Certified correlations of the spin-(½, ½, 1) Heisenberg chain of edge-sharing pentagons

Each cell n ∈ ℤ has spins aₙ, bₙ and cₙ of lengths ½, ½ and 1 (ħ = 1), and

H = Σₙ [aₙ·bₙ₊₁ − 0.25 (bₙ·cₙ + cₙ·aₙ₊₁) + 1.5 aₙ·bₙ].

Bound the mean of O = aₙ·bₙ, averaged over n, in every ground state, and then other correlations.

Bounds, including those on probabilities, are rounded outwards (lower ones down, upper ones up). Widths and probabilities come from the printed bounds.

The spectrum of O runs from −0.75 to 0.25. A matrix-product state of bond dimension χ = 48 has energy at most U = −1.2342 per cell. A ground state of H is a trial state for H + tΣₙO, so if that operator's energy is at least L(t), then t⟨O⟩ ≥ L(t) − U.

For t = 2, that operator is the sum of the translates of

K = a₁·b₂ − 0.25 b₁·c₁ − 0.25 c₁·a₂ + 1.75 a₁·b₁ + 1.75 a₂·b₂.

The sectors of K begin at −0.910 for total spin 0, −2.710 for 1, −1.450 for 2 and 0.875 for 3. So ⟨O⟩ ≥ (−2.710 + 1.2342)/2 ≥ −0.738.

For t = −0.5, take

K = a₁·b₂ − 0.25 b₁·c₁ − 0.25 c₁·a₂ + 0.5 a₁·b₁ + 0.5 a₂·b₂.

The sectors of K begin at −0.354 for total spin 0, −1.019 for 1, −(3 + √29)/8 ≈ −1.0481 for 2 and 0.25 for 3. So ⟨O⟩ ≤ (−1.049 + 1.2342)/(−0.5) ≤ −0.370.

Averaged over translations, any state's density matrix on the consecutive sites a₁, b₁, c₁, a₂, b₂, c₂, a₃, b₃, c₃ (written a₁…c₃) has equal marginals on its first and last six spins. Minimizing the energy over all such matrices, at round values of t picked with hindsight from the optimization below, gives:

t | L(t) | ⟨O⟩
−1 | −0.864 | ≤ −0.370
−0.5 | −0.967 | ≤ −0.534
−0.2 | −1.1276 | ≤ −0.533
0.5 | −1.594 | ≥ −0.720
1 | −1.950 | ≥ −0.716
2 | −2.680 | ≥ −0.723

With t optimized for each side, and shown rounded, the interval closes as follows. Each row rests on separate certificates, which are not printed. Widths are fractions of the operator's spectral range.

best cluster tried of each length, by L(0) | L(0) | best t (lower, upper) | ⟨O⟩ | width | time
a₁…b₂ | −1.314 | 3.0, −0.435 | −0.736 to −0.413 | 32% | 0.1 s
a₁…c₂ | −1.314 | 3.0, −0.483 | −0.736 to −0.422 | 31% | 0.1 s
a₁…a₃ | −1.264 | 1.11, −0.327 | −0.721 to −0.496 | 23% | 0.2 s
a₁…b₃ | −1.255 | 0.89, −0.33 | −0.718 to −0.550 | 17% | 0.3 s
a₁…c₃ | −1.254 | 0.82, −0.3352 | −0.716 to −0.552 | 16% | 0.8 s

Without any U, a₁…c₃ allows −0.75 to 0.25; with U = −0.692 (χ = 1), −0.75 to 0.084; with U = −1.178 (χ = 2), −0.746 to −0.422; with U = −1.2247 (χ = 4), −0.725 to −0.525; with U = −1.2308 (χ = 8), −0.720 to −0.542.

The same method bounds other means. The last two columns, from the density matrix that gives L(0) and from the trial state, are uncertified.

operator | spectral range | proved on a₁…c₃ | width | at L(0) | trial state
aₙ·bₙ₊₁ | 1 | −0.355 to −0.095 | 26% | −0.219 | −0.147
bₙ·cₙ | 1.5 | −0.027 to 0.226 | 17% | 0.118 | 0.126
aₙ·bₙ | 1 | −0.716 to −0.552 | 16% | −0.650 | −0.683
aₙ·cₙ | 1.5 | −0.249 to 0.039 | 19% | −0.119 | −0.136
bₙ·aₙ₊₁ | 1 | −0.244 to −0.079 | 17% | −0.163 | −0.128
aₙ·aₙ₊₁ | 1 | 0.075 to 0.202 | 13% | 0.148 | 0.113
cₙ·cₙ₊₁ | 3 | −1.500 to 0.995 | 83% | −0.986 | −1.334
bₙ·cₙ₊₁ | 1.5 | −0.206 to 0.226 | 29% | −0.013 | −0.068
aₙ·cₙ₊₁ | 1.5 | −0.253 to 0.181 | 29% | −0.013 | 0.061

These averages over n have consequences. The spins bₙ and cₙ add up to ½ with mean probability 18.2 to 35.2%. The spins aₙ and bₙ are entangled for at least some n, as −0.552 < −0.25, the limit for separable states, and form a singlet with mean probability 80.2 to 96.6%. The signs of ⟨bₙ·cₙ⟩, ⟨aₙ·cₙ⟩, ⟨cₙ·cₙ₊₁⟩, ⟨bₙ·cₙ₊₁⟩ and ⟨aₙ·cₙ₊₁⟩ stay open.